From DQ towards DQG, one inequality at a time: singlet BiH at 2.2 Å, (6e, 5o)

The bond is stretched from 1.80 to 2.2 Å. H is the Coulomb Hamiltonian of 6 electrons in the 5 natural orbitals of a ¹A₁ CASSCF/def2-SVP (core potential on Bi) solution, with 9 inner orbitals (4 a₁, 1 a₂, 2 b₁, 2 b₂) kept full. This finite model is defined by its integrals in double precision, and its lower bounds say nothing about the continuum.

Orbitals (C2v labels; main atomic weights):
1 (a₁): Bi 6sσ
2 (a₁): σ; H 1s 51%, Bi 6p 47%
3 (b₁), 4 (b₂): Bi 6pπ
5 (a₁): σ*; Bi 6p 51%, H 1s 46%

The determinant Φ with occupations |22200⟩ lies at −214.0468 hartree. E is H's lowest singlet eigenvalue, in millihartree (mEh) from there, and −E will be called the correlation energy. Starting from the DQ lower bound, how much does each short violated inequality of type G buy?

Energy bounds are rounded outwards (lower ones down, upper ones up). The gaps and percentages that follow come from the printed numbers.

⟨H⟩ is linear in the one- and two-electron density matrices (the moments), so its minimum under conditions that every state obeys is a lower bound, here certified in interval arithmetic. The minimizing moments are called the optimum. With annihilators a, occupations n = a†a and their total N, ⟨B†B⟩ ≥ 0 for any linear combination B of monomials aa (D), a†a† (Q) or a†a (G). The moments are spin-invariant, and obey the sum rules ⟨X(N − 6)⟩ = ⟨XS_z⟩ = 0 for X = 1 or a†a.

Full CI (19 ¹A₁ functions) gives a state Ψ with the leading weights |22200⟩ 0.4759, |22020⟩ 0.4759, |20202⟩ 0.0238, |20022⟩ 0.0238, |02202⟩ 0.0002, |02022⟩ 0.0002 and occupations 1.999, 1.905, 1.000, 1.000, 0.096. With such a weight, Φ may lie well above the Hartree–Fock determinant, which would make relative gaps look smaller. Another singlet has practically the same energy, so an optimum may resemble a mixture of states more than Ψ. Ψ proves E ≤ −49.8373 and is numerically exact, so a lower bound's gap to that is its own slack. DQ gives E ≥ −56.00, a gap of 12% of the correlation energy, and DQG gives E ≥ −49.8510 (0.027%, in 0.05 s). Each step below finds a few monomials that expose a violation in the last optimum, imposes the condition on all their combinations (a small block of its matrix), and minimizes again. Progress is given as a share of the way from DQ to DQG. Moments are uncertified, and those of the DQ optimum include the occupations 1.996, 1.896, 1.009, 1.009, 0.091.

Step 1. The optimum violates G on orbital 5 [σ*]. For B = a†₅↑a₅↓, B†B = (1−n₅↑)n₅↓ = n₅↓ − n₅↑n₅↓ has the rounded mean 0.000 in Ψ, but −0.023 in that optimum. Then E ≥ −50.91, up by 5.09, and 83% of the way.

Step 2. The optimum violates G on orbital 2 [σ]. For B = a†₂↑a₂↓, B†B = (1−n₂↑)n₂↓ = n₂↓ − n₂↑n₂↓ has the rounded mean 0.0000 in Ψ, but −0.0019 in that optimum. Then E ≥ −50.90, up by 0.01, and 83% of the way.

Step 3. The optimum violates G on orbitals 1 [Bi 6sσ] and 2 [σ]. Take B₁ = a†₁↑a₂↓ and B₂ = a†₂↑a₂↓.
rounded mean of | Ψ | after step 2
B₁†B₁ = (1−n₁↑)n₂↓ = n₂↓ − n₁↑n₂↓ | 0.0005 | 0.0012
B₂†B₂ = (1−n₂↑)n₂↓ = n₂↓ − n₂↑n₂↓ | 0.0000 | 0.0000
B₁†B₂ = −n₂↓a†₂↑a₁↑ | 0.0000 | −0.0034
In the last column B₂ has a mean square of about zero, which by Cauchy–Schwarz leaves no room for such a cross term. For B = B₁ + B₂, ⟨B†B⟩ = 0.0012 + 0.0000 − 2×0.0034 = −0.0056, against 0.0005 in Ψ. Then E ≥ −50.80, up by 0.10, and 85% of the way.

Step 4. The optimum violates G on orbitals 1 [Bi 6sσ], 2 [σ] and 5 [σ*]. Take B₁ = a†₅↓a₂↓, B₂ = a†₂↑a₅↑ and B₃ = a†₁↑a₅↑.
rounded mean of | Ψ | after step 3
B₁†B₁ = n₂↓(1−n₅↓) = n₂↓ − n₂↓n₅↓ | 0.9519 | 0.9444
B₂†B₂ = (1−n₂↑)n₅↑ = n₅↑ − n₂↑n₅↑ | 0.0477 | 0.0489
B₃†B₃ = (1−n₁↑)n₅↑ = n₅↑ − n₁↑n₅↑ | 0.0005 | 0.0014
B₁†B₂ = a†₂↓a₅↓a†₂↑a₅↑ = a†₂↑a†₂↓a₅↓a₅↑ | −0.2130 | −0.2101
B₁†B₃ = a†₂↓a₅↓a†₁↑a₅↑ = a†₁↑a†₂↓a₅↓a₅↑ | 0.0000 | −0.0074
B₂†B₃ = −n₅↑a†₁↑a₂↑ | 0.0000 | −0.0022
For B = B₁ + 4B₂ + 4B₃, the last column gives ⟨B†B⟩ = 0.9444 + 16×0.0489 + 16×0.0014 − 8×0.2101 − 8×0.0074 − 32×0.0022 = −0.0612, against 0.0191 in Ψ. Then E ≥ −50.71, up by 0.09, and 86% of the way.

Step 5. The optimum violates G on orbitals 1 [Bi 6sσ] and 2 [σ]. Take B₁ = a†₂↓a₁↓ and B₂ = a†₁↑a₂↑.
rounded mean of | Ψ | after step 4
B₁†B₁ = n₁↓(1−n₂↓) = n₁↓ − n₁↓n₂↓ | 0.0477 | 0.0521
B₂†B₂ = (1−n₁↑)n₂↑ = n₂↑ − n₁↑n₂↑ | 0.0005 | 0.0002
B₁†B₂ = a†₁↓a₂↓a†₁↑a₂↑ = a†₁↑a†₁↓a₂↓a₂↑ | 0.0048 | 0.0092
In the last column the cross term's size exceeds the Cauchy–Schwarz limit √(0.0521×0.0002) = 0.0032. For B = B₁ − 4B₂, ⟨B†B⟩ = 0.0521 + 16×0.0002 − 8×0.0092 = −0.0183, against 0.0173 in Ψ. Then E ≥ −50.53, up by 0.18, and 89% of the way.

Step 6. The optimum violates G on orbitals 2 [σ] and 5 [σ*]. Take B₁ = a†₅↑a₂↓, B₂ = a†₂↑a₅↓ and B₃ = a†₂↑a₂↓.
rounded mean of | Ψ | after step 5
B₁†B₁ = n₂↓(1−n₅↑) = n₂↓ − n₂↓n₅↑ | 0.952 | 0.940
B₂†B₂ = (1−n₂↑)n₅↓ = n₅↓ − n₂↑n₅↓ | 0.048 | 0.047
B₃†B₃ = (1−n₂↑)n₂↓ = n₂↓ − n₂↑n₂↓ | 0.000 | 0.001
B₁†B₂ = a†₂↓a₅↑a†₂↑a₅↓ = −a†₂↑a†₂↓a₅↓a₅↑ | 0.213 | 0.206
B₁†B₃ = −n₂↓a†₂↑a₅↑ | 0.000 | −0.001
B₂†B₃ = (1 − n₂↑)a†₅↓a₂↓ | 0.000 | 0.007
For B = B₁ − 4B₂ + 4B₃, the last column gives ⟨B†B⟩ = 0.940 + 16×0.047 + 16×0.001 − 8×0.206 − 8×0.001 − 32×0.007 = −0.172, against 0.016 in Ψ. Then E ≥ −50.25, up by 0.28, and 94% of the way.

Step 7. The optimum violates G on orbital 1 [Bi 6sσ]. For B = a†₁↑a₁↓, B†B = (1−n₁↑)n₁↓ = n₁↓ − n₁↑n₁↓ has the rounded mean 0.0000 in Ψ, but −0.0006 in that optimum. Then E ≥ −50.16, up by 0.09, and 95% of the way.

Step 8. The optimum violates G on orbitals 1 [Bi 6sσ] and 5 [σ*]. Take B₁ = a†₅↓a₁↓ and B₂ = a†₁↑a₅↑.
rounded mean of | Ψ | after step 7
B₁†B₁ = n₁↓(1−n₅↓) = n₁↓ − n₁↓n₅↓ | 0.9519 | 0.9510
B₂†B₂ = (1−n₁↑)n₅↑ = n₅↑ − n₁↑n₅↑ | 0.0005 | 0.0006
B₁†B₂ = a†₁↓a₅↓a†₁↑a₅↑ = a†₁↑a†₁↓a₅↓a₅↑ | −0.0214 | −0.0320
In the last column the cross term's size exceeds the Cauchy–Schwarz limit √(0.9510×0.0006) = 0.0239. For B = B₁ + 21B₂, ⟨B†B⟩ = 0.9510 + 441×0.0006 − 42×0.0320 = −0.1284, against 0.2736 in Ψ. Then E ≥ −50.13, up by 0.03, and 95% of the way.

Step 9. The optimum violates G on orbitals 1 [Bi 6sσ] and 2 [σ]. Take B₁ = a†₂↑a₁↓, B₂ = a†₂↑a₂↓ and B₃ = a†₁↑a₂↓.
rounded mean of | Ψ | after step 8
B₁†B₁ = n₁↓(1−n₂↑) = n₁↓ − n₁↓n₂↑ | 0.0477 | 0.0493
B₂†B₂ = (1−n₂↑)n₂↓ = n₂↓ − n₂↑n₂↓ | 0.0000 | 0.0009
B₃†B₃ = (1−n₁↑)n₂↓ = n₂↓ − n₁↑n₂↓ | 0.0005 | 0.0007
B₁†B₂ = (1 − n₂↑)a†₁↓a₂↓ | 0.0000 | −0.0020
B₁†B₃ = a†₁↓a₂↑a†₁↑a₂↓ = −a†₁↑a†₁↓a₂↓a₂↑ | −0.0048 | −0.0064
B₂†B₃ = −n₂↓a†₁↑a₂↑ | 0.0000 | −0.0008
For B = B₁ + 3B₂ + 4B₃, the last column gives ⟨B†B⟩ = 0.0493 + 9×0.0009 + 16×0.0007 − 6×0.0020 − 8×0.0064 − 24×0.0008 = −0.0138, against 0.0173 in Ψ. Then E ≥ −50.08, up by 0.05, and 96% of the way.

Step 10. The optimum violates G on orbitals 1 [Bi 6sσ] and 5 [σ*]. Take B₁ = a†₅↑a₅↓ and B₂ = a†₁↑a₁↓.
rounded mean of | Ψ | after step 9
B₁†B₁ = (1−n₅↑)n₅↓ = n₅↓ − n₅↑n₅↓ | 0.00000 | 0.00000
B₂†B₂ = (1−n₁↑)n₁↓ = n₁↓ − n₁↑n₁↓ | 0.00000 | 0.00000
B₁†B₂ = a†₅↓a₅↑a†₁↑a₁↓ = a†₁↑a†₅↓a₅↑a₁↓ | 0.00000 | −0.00025
In the last column B₁ has a mean square of about zero, which by Cauchy–Schwarz leaves no room for such a cross term. For B = B₁ + B₂, ⟨B†B⟩ = 0.00000 + 0.00000 − 2×0.00025 = −0.00050, against 0.00000 in Ψ. Then E ≥ −50.05, up by 0.03, and 97% of the way.

Some later steps, taken in the same way:
step | type | the block's lowest eigenvalue | E ≥ | of the way | gap over −E
15 | G | −0.00017 | −50.01 | 97% | 0.35%
20 | G | −0.000029 | −49.95 | 98% | 0.23%
25 | G | −0.000003 | −49.95 | 98% | 0.23%

At step 10, withdrawing the block of step 1, 2, 3, 4, 5, 6, 7, 8, 9 or 10 would cost under 0.01, under 0.01, under 0.01, 0.29, 0.10, 0.15, under 0.01, 0.07, 0.07 or 0.03 mEh. After step 25 the search finds nothing more to add. After step 25, the whole matrix still has an eigenvalue of −0.0011 in G.